A two-dimensional negative trion: a lower bound from the local energy, built term by term

Particles 1, 2 and 3 move in the xy plane with masses 1, 1 and 0.5 and charges −1, −1 and 1, and their centre of mass is at rest. The distances of 1 and 2 from 3 are a and b, and from each other u. Throughout, ∇² stands for Σ∇ᵢ²/mᵢ and ∇f·∇g for Σ∇ᵢf·∇ᵢg/mᵢ, summed over the moving particles. E is the ground-state energy. In units with ħ = 1, in which the Coulomb energy of unit charges at unit distance is 1,
  H = −∇²/2 + V, with V = −1/a − 1/b + 1/u.
A large variational calculation gives E ≈ −0.75909 (computed), and the continuum starts at −2/3. The task is to prove a lower bound without a basis set.

The configurations are |a − b| ≤ u ≤ a + b. The cosines of the triangle's angles at 1, 2 and 3 are c₁ = (a² + u² − b²)/(2au), c₂ = (b² + u² − a²)/(2bu) and c = (a² + b² − u²)/(2ab). The lowest state is unique and has no nodes, so it is a function of a, b and u that is symmetric in a and b. With Δ = ∇²,
  |∇a|² = 3, |∇b|² = 3, |∇u|² = 2, ∇a·∇b = 2c, ∇a·∇u = c₁, ∇b·∇u = c₂, Δa = 3/a, Δb = 3/b, Δu = 2/u.

The local energy of φ = exp(−S) is
  W = Hφ/φ = V + ΔS/2 − |∇S|²/2.
For any state ψ of this form, integration by parts gives ⟨ψ|H − W|ψ⟩ = ∫|∇ψ − ψ∇φ/φ|²/2 ≥ 0, so E ≥ inf W (Barta's inequality). Here S must be finite inside the region. It may have cusps, but no kink across a surface, which would add a delta function to W. W is concave in the coefficients of S, so optimizing them is a convex problem with one constraint for each configuration, and only a few constraints are active. Adding a multiple of f to S changes W at the rate Δf/2 − ∇S·∇f. It can raise the best bound by at most its coefficient times the sum of these rates, weighted by the active constraints' Lagrange multipliers. Limits are for ε → 0⁺. Where W diverges, the constraint is that its leading coefficient is not negative, and the rates are those of that coefficient. The rates use the printed coefficients. Multipliers and optimized values are only computed. The multipliers add up to 1, apart from those where W diverges, and negligible ones are left out. “Proved” means that W ≥ the bound, with its denominators cleared, was verified rigorously for all configurations by Bernstein subdivision. Proved bounds are rounded down, and the gaps and their percentages come from the bounds and E as printed.

Start with S = α(a + b) + βu, for which
  W = (3α − 2)/(2a) + (3α − 2)/(2b) + (β + 1)/u − 3α² − β² − 2α²c − αβc₁ − αβc₂.
With β = 0 and α = 0.67, E ≥ −2.25 is proved, which leaves a gap of 1.5 to the computed E.
At the optimum, the active constraints are:
  (1) a = 1/ε + 2, b = 2, u = 1/ε (particle 1 far away, in line on the same side of 3): W → −5α² − β² + 3α/4 − 1/2, multiplier 1
  (2) a = 2 + ε, b = ε, u = 2 (particle 2 at 3, in line on the same side of 3): εW → 3α/2 − 1, multiplier 3.9
Constraint (1) lies on a = 1/ε + b, u = 1/ε, where
  W → (3α − 2)/(2b) − 3(5α/3 + β/3)²/2 − 5(α − β)²/6.

Each new term comes from a scan of simple ones, with constants sized from the variational wave function. Every candidate in turn is added, with all the coefficients roughly optimized, and one is picked by how much of the gap it closes, with a penalty for a long Δf. The other candidates shown are sampled afterwards, favouring those that gain, but leaving out any that beat it or nearly tie. Pairs of the candidates shown are tried too, though some may be skipped. A pair is kept only if it looks clearly better than those tried that include the term picked and have no tiny coefficient. The search also tries dropping a term that it added earlier, or changing any constant in it. These tries are reported only when they are adopted.

Round 1. About 110 candidates are tried for a term γf, including these:
  f = b²/(2 + a + u) + a²/(2 + b + u).
  f = ab/(a + b), Δf = (3a⁴ + a³b + ab³ − 4abu² + 3b⁴)/(ab(a + b)³).
  f = (a − u)/(20 + a + u) + (b − u)/(20 + b + u).
  f = ln(50 + u²), Δf = 8/(50 + u²) − 8u²/(50 + u²)².
  f = 1/(3 + a + b + u), Δf = −3/(a(3 + a + b + u)²) − 3/(b(3 + a + b + u)²) − 2/(u(3 + a + b + u)²) + 4(4 + 2c + c₁ + c₂)/(3 + a + b + u)³.
  f = a²/(10 + a) + b²/(10 + b), Δf = 12/(10 + a) − 15a/(10 + a)² + 6a²/(10 + a)³ + 12/(10 + b) − 15b/(10 + b)² + 6b²/(10 + b)³.
The rates are left out, because not all their weighted sums are reliable.
With all the coefficients optimized again:
  f | best γ | bound
  b²/(2 + a + u) + a²/(2 + b + u) | −0.29 | −1.43
  ab/(a + b) | 0.18 | −1.71
  (a − u)/(20 + a + u) + (b − u)/(20 + b + u) | no gain (meaning under about 1% of what is left to gain)
  ln(50 + u²) | no gain
  1/(3 + a + b + u) | no gain
  a²/(10 + a) + b²/(10 + b) | −0.89 | −1.40
Keep a²/(10 + a) + b²/(10 + b), so that S = α(a + b) + βu + γ(a²/(10 + a) + b²/(10 + b)).
With γ = −0.9, β = 0.3 and α = 0.74, E ≥ −1.41 is proved, which leaves a gap of 0.65.
At the optimum, the active constraints are:
  (1) a = 2.36, b = 0.33, u = 2.03 (in line on the same side of 3): multiplier 0.89
  (2) a = 1/ε + 0.45, b = 0.45, u = 1/ε + 0.9 (particle 1 far away, in line on opposite sides of 3): multiplier 0.11
Constraint (2) lies on a = 1/ε + 0.5ℓ, b = 0.5ℓ, u = 1/ε + ℓ for some ℓ, where
  W → (3α − 2)/ℓ + 6γ/(10 + 0.5ℓ) − 15γℓ/(4(10 + 0.5ℓ)²) + 3γℓ²/(4(10 + 0.5ℓ)³) − 3(α/3 + β/3 + γ − 2γℓ/(3(10 + 0.5ℓ)) + γℓ²/(6(10 + 0.5ℓ)²))²/2 − 5(α + β + γℓ/(10 + 0.5ℓ) − 0.25γℓ²/(10 + 0.5ℓ)²)²/6.

Round 2. About 110 candidates are tried for a term δf, including these:
  f = abu/(10 + a + b + u)².
  f = b²/(2 + a + u) + a²/(2 + b + u).
  f = b²/(a + u) + a²/(b + u), Δf = 12/(a + u) − 3b²/(a(a + u)²) − 2b²/(u(a + u)²) − 4b(2c + c₂)/(a + u)² + 2b²(5 + 2c₁)/(a + u)³ + 12/(b + u) − 3a²/(b(b + u)²) − 2a²/(u(b + u)²) − 4a(2c + c₁)/(b + u)² + 2a²(5 + 2c₂)/(b + u)³.
  f = abu/(3 + a + b + u)².
With all the coefficients optimized again:
  f | rates at (1), (2) | weighted sum | best δ | bound
  abu/(10 + a + b + u)² | 0.031, 0.18 | 0.047 | 0.81 | −1.38
  b²/(2 + a + u) + a²/(2 + b + u) | −2.3, 3.4 | −1.7 | −0.21 | −1.15
  b²/(a + u) + a²/(b + u) | −5.8, 3.4 | −4.8 | −0.097 | −1.11
  abu/(3 + a + b + u)² | 0.076, 0.18 | 0.087 | 0.87 | −1.34
Keep b²/(a + u) + a²/(b + u), so that S = α(a + b) + βu + γ(a²/(10 + a) + b²/(10 + b)) + δ(b²/(a + u) + a²/(b + u)).
With δ = −0.1, γ = −0.3, β = 0.1 and α = 0.65, E ≥ −1.13 is proved, which leaves a gap of 0.37.
At the optimum, the active constraints are:
  (1) a = 2.53, b = 0.54, u = 2.32 (61° apart as seen from 3): multiplier 1
  (2) a = 1.4ε, b = 0.4ε, u = 1.8ε (both at 3, in line on opposite sides of 3): the coefficient of 1/ε in W, multiplier 0.16

Round 3. About 110 candidates are tried for a term ηf, including these:
  f = u²/(2 + a + b)², Δf = 8/(2 + a + b)² − 6u²/(a(2 + a + b)³) − 6u²/(b(2 + a + b)³) − 8u(c₁ + c₂)/(2 + a + b)³ + 12u²(3 + 2c)/(2 + a + b)⁴.
  f = 1/(2 + a + b), Δf = −3/(a(2 + a + b)²) − 3/(b(2 + a + b)²) + 4(3 + 2c)/(2 + a + b)³.
  f = u²/(a + b), Δf = 8/(a + b) − 3u²/(a(a + b)²) − 3u²/(b(a + b)²) − 4u(c₁ + c₂)/(a + b)² + 4u²(3 + 2c)/(a + b)³.
  f = (a − u)²/(2 + a + u)² + (b − u)²/(2 + b + u)².
With all the coefficients optimized again:
  f | rates at (1), (2) | weighted sum | best η | bound
  u²/(2 + a + b)² | 0.28, 0 | 0.28 | 0.54 | −1.00
  1/(2 + a + b) | 0.095, −1.2 | −0.097 | −0.30 | −1.09
  u²/(a + b) | 2.2, −3.7 | 1.6 | 0.088 | −1.02
  (a − u)²/(2 + a + u)² + (b − u)²/(2 + b + u)² | 0.32, 0 | 0.32 | 0.46 | −1.01
Keep u²/(2 + a + b)², so that S = α(a + b) + βu + γ(a²/(10 + a) + b²/(10 + b)) + δ(b²/(a + u) + a²/(b + u)) + ηu²/(2 + a + b)².
With η = 0.5, δ = −0.1, γ = −0.31, β = −0.03 and α = 0.67, E ≥ −1.01 is proved, which leaves a gap of 0.25.
At the optimum, the active constraints are:
  (1) a = 2.82, b = 0.84, u = 2.33 (47° apart as seen from 3): multiplier 0.74
  (2) a = 1.77, b = 0.22, u = 1.99 (in line on opposite sides of 3): multiplier 0.24
  (3) a = 1/ε + 1, b = 1, u = 1/ε (particle 1 far away, in line on the same side of 3): multiplier 0.02

Round 4. About 100 candidates are tried for a term ζf, including these:
  f = (a − b)²/(3 + u)², Δf = 6(a − b)/(a(3 + u)²) − 6(a − b)/(b(3 + u)²) + 4(3 − 2c)/(3 + u)² − 4(a − b)²/(u(3 + u)³) + 8(a − b)(c₂ − c₁)/(3 + u)³ + 12(a − b)²/(3 + u)⁴.
  f = b²/(2 + a + u) + a²/(2 + b + u).
  f = 1/(2 + a + b).
  f = ln(3 + u), Δf = 2/(u(3 + u)) − 2/(3 + u)².
  f = u²/(10 + a + b + u), Δf = 8/(10 + a + b + u) − 3u²/(a(10 + a + b + u)²) − 3u²/(b(10 + a + b + u)²) − 2u(5 + 2c₁ + 2c₂)/(10 + a + b + u)² + 4u²(4 + 2c + c₁ + c₂)/(10 + a + b + u)³.
With all the coefficients optimized again:
  f | rates at (1), (2), (3) | weighted sum | best ζ | bound
  (a − b)²/(3 + u)² | −0.070, −0.11, 0 | −0.078 | −0.42 | −0.980
  b²/(2 + a + u) + a²/(2 + b + u) | −0.89, 2.1, −3.5 | −0.22 | −0.18 | −0.973
  1/(2 + a + b) | 0.112, −0.367, 0 | −0.0052 | no gain
  ln(3 + u) | −0.0078, −0.21, 0 | −0.056 | −1.5 | −0.958
  u²/(10 + a + b + u) | 0.18, −0.27, 1.0 | 0.088 | 0.41 | −0.974
Keep ln(3 + u), so that S = α(a + b) + βu + γ(a²/(10 + a) + b²/(10 + b)) + δ(b²/(a + u) + a²/(b + u)) + ηu²/(2 + a + b)² + ζ ln(3 + u).
With ζ = −1.5, η = 0.6, δ = −0.09, γ = −0.4, β = 0.18 and α = 0.69, E ≥ −0.964 is proved, which leaves a gap of 0.20.
At the optimum, the active constraints are:
  (1) a = 2.93, b = 0.88, u = 2.32 (40° apart as seen from 3): multiplier 0.72
  (2) a = 3.55, b = 0.25, u = 3.8 (in line on opposite sides of 3): multiplier 0.24
  (3) a = 1/ε + 1, b = 1, u = 1/ε + 2 (particle 1 far away, in line on opposite sides of 3): multiplier 0.04
  (4) a = 0.5ε, b = 0.5ε, u = ε (both at 3, in line on opposite sides of 3): εW → 6α + β + 244δ/27 + ζ/3 − 3, multiplier 0.066

Round 5. About 55 candidates are tried for a term κf, including these:
  f = 1/(3 + a + b + u).
  f = au/(3 + a + b + u) + bu/(3 + a + b + u).
  f = (a − b)²/(1 + u), Δf = 6(a − b)/(a(1 + u)) − 6(a − b)/(b(1 + u)) + 4(3 − 2c)/(1 + u) − 2(a − b)²/(u(1 + u)²) + 4(a − b)(c₂ − c₁)/(1 + u)² + 4(a − b)²/(1 + u)³.
  f = ln(2 + a + u) + ln(2 + b + u), Δf = 3/(a(2 + a + u)) + 2/(u(2 + a + u)) − (5 + 2c₁)/(2 + a + u)² + 3/(b(2 + b + u)) + 2/(u(2 + b + u)) − (5 + 2c₂)/(2 + b + u)².
  f = ln(10 + a² + b² + u²), Δf = 4(80 + 3a² + 3b² + 6u²)/(10 + a² + b² + u²)².
  f = u²/(30 + a + b + u), Δf = 8/(30 + a + b + u) − 3u²/(a(30 + a + b + u)²) − 3u²/(b(30 + a + b + u)²) − 2u(5 + 2c₁ + 2c₂)/(30 + a + b + u)² + 4u²(4 + 2c + c₁ + c₂)/(30 + a + b + u)³.
  f = a²/(3 + a + b + u) + b²/(3 + a + b + u).
With all the coefficients optimized again:
  f | rates at (1), (2), (3), (4) | weighted sum | best κ | bound
  1/(3 + a + b + u) | 0.038, −0.031, 0, −0.78 | −0.032 | −0.53 | −0.945
  au/(3 + a + b + u) + bu/(3 + a + b + u) | −0.41, 0.98, −0.31, 0 | −0.072 | −0.34 | −0.935
  (a − b)²/(1 + u) | −0.65, −2.3, 4.4, 0 | −0.84 | −0.065 | −0.923
  ln(2 + a + u) + ln(2 + b + u) | −0.36, 0.41, 0, 4 | 0.10 | 0.19 | −0.946
  ln(10 + a² + b² + u²) | −0.21, 0.088, 0, 0 | −0.13 | −0.099 | −0.947
  u²/(30 + a + b + u) | 0.104, −0.206, −1.06, 0 | −0.017 | −0.13 | −0.955
  a²/(3 + a + b + u) + b²/(3 + a + b + u) | −0.58, 0.76, 1.1, 0 | −0.19 | −0.14 | −0.939
Keep (a − b)²/(1 + u), so that S = α(a + b) + βu + γ(a²/(10 + a) + b²/(10 + b)) + δ(b²/(a + u) + a²/(b + u)) + ηu²/(2 + a + b)² + ζ ln(3 + u) + κ(a − b)²/(1 + u).
With κ = −0.07, ζ = −1.2, η = 0.6, δ = −0.04, γ = −0.3, β = 0.13 and α = 0.633, E ≥ −0.929 is proved, which leaves a gap of 0.17.

In all, S = 0.633(a + b) + 0.13u − 0.3(a²/(10 + a) + b²/(10 + b)) − 0.04(b²/(a + u) + a²/(b + u)) + 0.6u²/(2 + a + b)² − 1.2 ln(3 + u) − 0.07(a − b)²/(1 + u)
gives E ≥ −0.929. The gap is 11% of the first one, and 180% of the binding energy. Optimized, all the terms give −0.923, and leaving out one that was added earlier would give:
  without a²/(10 + a) + b²/(10 + b): −1.45
  without b²/(a + u) + a²/(b + u): −0.955
  without u²/(2 + a + b)²: −1.05
  without ln(3 + u): −0.96